The one-dimensional soft-Coulomb model of [H–He–H–H]²⁺

Three electrons on a continuous line repel by w(r) = 1/√(r² + 2.25), in atomic units. Fixed nuclei of charges 1, 2, 1 and 1 at x = −3.5, −1, 2 and 3.5 attract each with v(x) = −1/√((x + 3.5)² + 2.25) − 2/√((x + 1)² + 2.25) − 1/√((x − 2)² + 2.25) − 1/√((x − 3.5)² + 2.25). E is the lowest doublet, and E′ the lowest quartet. Nuclear repulsion is not included.

Bounds, including those on v and orbital energies, are rounded outwards (lower ones down, upper ones up). Gaps come from the printed numbers.

Cutting the line at ±12 with Neumann conditions can only lower E, and v ≥ −0.432 outside. With one, two or three electrons out there, their repulsion dropped and the rest bounded as below, the energy is at least −3.459 − 0.432 = −3.891, −1.956 − 2 × 0.432 = −2.820 or −3 × 0.432 = −1.296. So a lower bound for |x| < 12 holds on the whole line, up to −3.891.

At the nuclei, v(−3.5) = −2/3 − 2/√8.5 − 1/√32.5 − 1/√51.25 = −1.668, v(−1) = −1/√8.5 − 4/3 − 1/√11.25 − 1/√22.5 = −2.185, v(2) = −1/√32.5 − 2/√11.25 − 2/3 − 1/√4.5 = −1.910 and v(3.5) = −1/√51.25 − 2/√22.5 − 1/√4.5 − 2/3 = −1.699. Inside the cuts, orbitals 1 to 4 have energies of at least −1.956, −1.686, −1.428, −1.168. Dropping w gives E ≥ −2 × 1.956 − 1.686 = −5.598.

A preliminary trial state gives E ≤ −4.5. Bazley's inequality w ≥ P[P(w + c)⁻¹P]⁻¹P − c holds for any projection P and shift c > 0. If P keeps the orbital products with energy under the cutoff −4.5 + 3c, all others stay at or above −4.5, and a finite matrix gives the bound. Projected singly, the pairs in the orbitals (1,1,2), even or odd under exchange, would trade means for harmonic means:
pair | number | ⟨w⟩ | 1/⟨1/(w + 0.1)⟩ − 0.1
(1,1) even | 1 | 0.494 | 0.457
(1,2) odd | 1.5 | 0.382 − 0.071 ≈ 0.311 | 0.286
(1,2) even | 0.5 | 0.382 + 0.071 ≈ 0.453 | 0.406
First order is about −5.598 + 0.494 + 1.5 × 0.311 + 0.5 × 0.453 ≈ −4.411. The cutoff −4.2 keeps 32 doublets and gives −4.510. The best trial state's main configurations in the first eight orbitals have these uncertified weights.
orbitals | energy | in that matrix's lowest state | in the best trial state
(1,1,2) | −2 × 1.956 − 1.686 = −5.598 | 0.8201 | 0.8140
(1,2,3) | −1.956 − 1.686 − 1.428 = −5.070 | 0.0808 | 0.0836
(1,1,4) | −2 × 1.956 − 1.168 = −5.080 | 0.0499 | 0.0514
(1,1,3) | −2 × 1.956 − 1.428 = −5.340 | 0.0381 | 0.0378
(1,2,2) | −1.956 − 2 × 1.686 = −5.328 | 0.0033 | 0.0030
(1,2,4) | −1.956 − 1.686 − 1.168 = −4.810 | 0.0017 | 0.0019
(1,3,4) | −1.956 − 1.428 − 1.168 = −4.552 | 0.0016 | 0.0019
all others | – | 0.0045 | 0.0064

Rayleigh–Ritz with walls at ±12 gives upper bounds, and gaps are relative to w's effect, 1.09.
c | cutoff | Neumann states | lower | upper | gap | time
0.1 | −4.2 | 32 | −4.5093 | −4.5042 | 0.47% | 50 ms
0.3 | −3.6 | 85 | −4.5070 | −4.5057 | 0.12% | 60 ms
0.7 | −2.4 | 352 | −4.50625 | −4.50607 | 0.017% | 0.13 s
1.5 | 0 | 1578 | −4.506139 | −4.506124 | 0.0014% | 1.7 s
So −4.506139 ≤ E ≤ −4.506124. Removing electrons in turn (the least spin is lowest, by Lieb–Mattis) leaves [H–He–H–H]³⁺ in [−3.45864, −3.45863], costing 1.047484 to 1.047509, then [H–He–H–H]⁴⁺ in [−1.95575, −1.95574], costing 1.50288 to 1.50290.

The same method encloses the other state.
state | bound without w (inside the cuts) | main orbitals and weight | lower | upper | minus E
lowest quartet | −5.070 | (1,2,3), 91% | −4.2202826 | −4.2202769 | [0.2858414, 0.2858621]

Moving the four nuclei gives:
spacings | nuclear repulsion | that plus E | E′ − E
1.5, 2, 0.5 | 3.5580 | [−1.69764, −1.69752] | [0.55891, 0.55909]
2, 2.5, 1 | 2.9522 | [−1.90142, −1.90133] | [0.39550, 0.39572]
2.5, 3, 1.5 | 2.4904183 | [−2.015721, −2.015705] | [0.2858414, 0.2858621]
3, 3.5, 2 | 2.1381 | [−2.07607, −2.07592] | [0.21871, 0.21892]
4, 4.5, 3 | 1.6515 | [−2.10697, −2.10664] | [0.15190, 0.15232]
The total falls at each step outwards.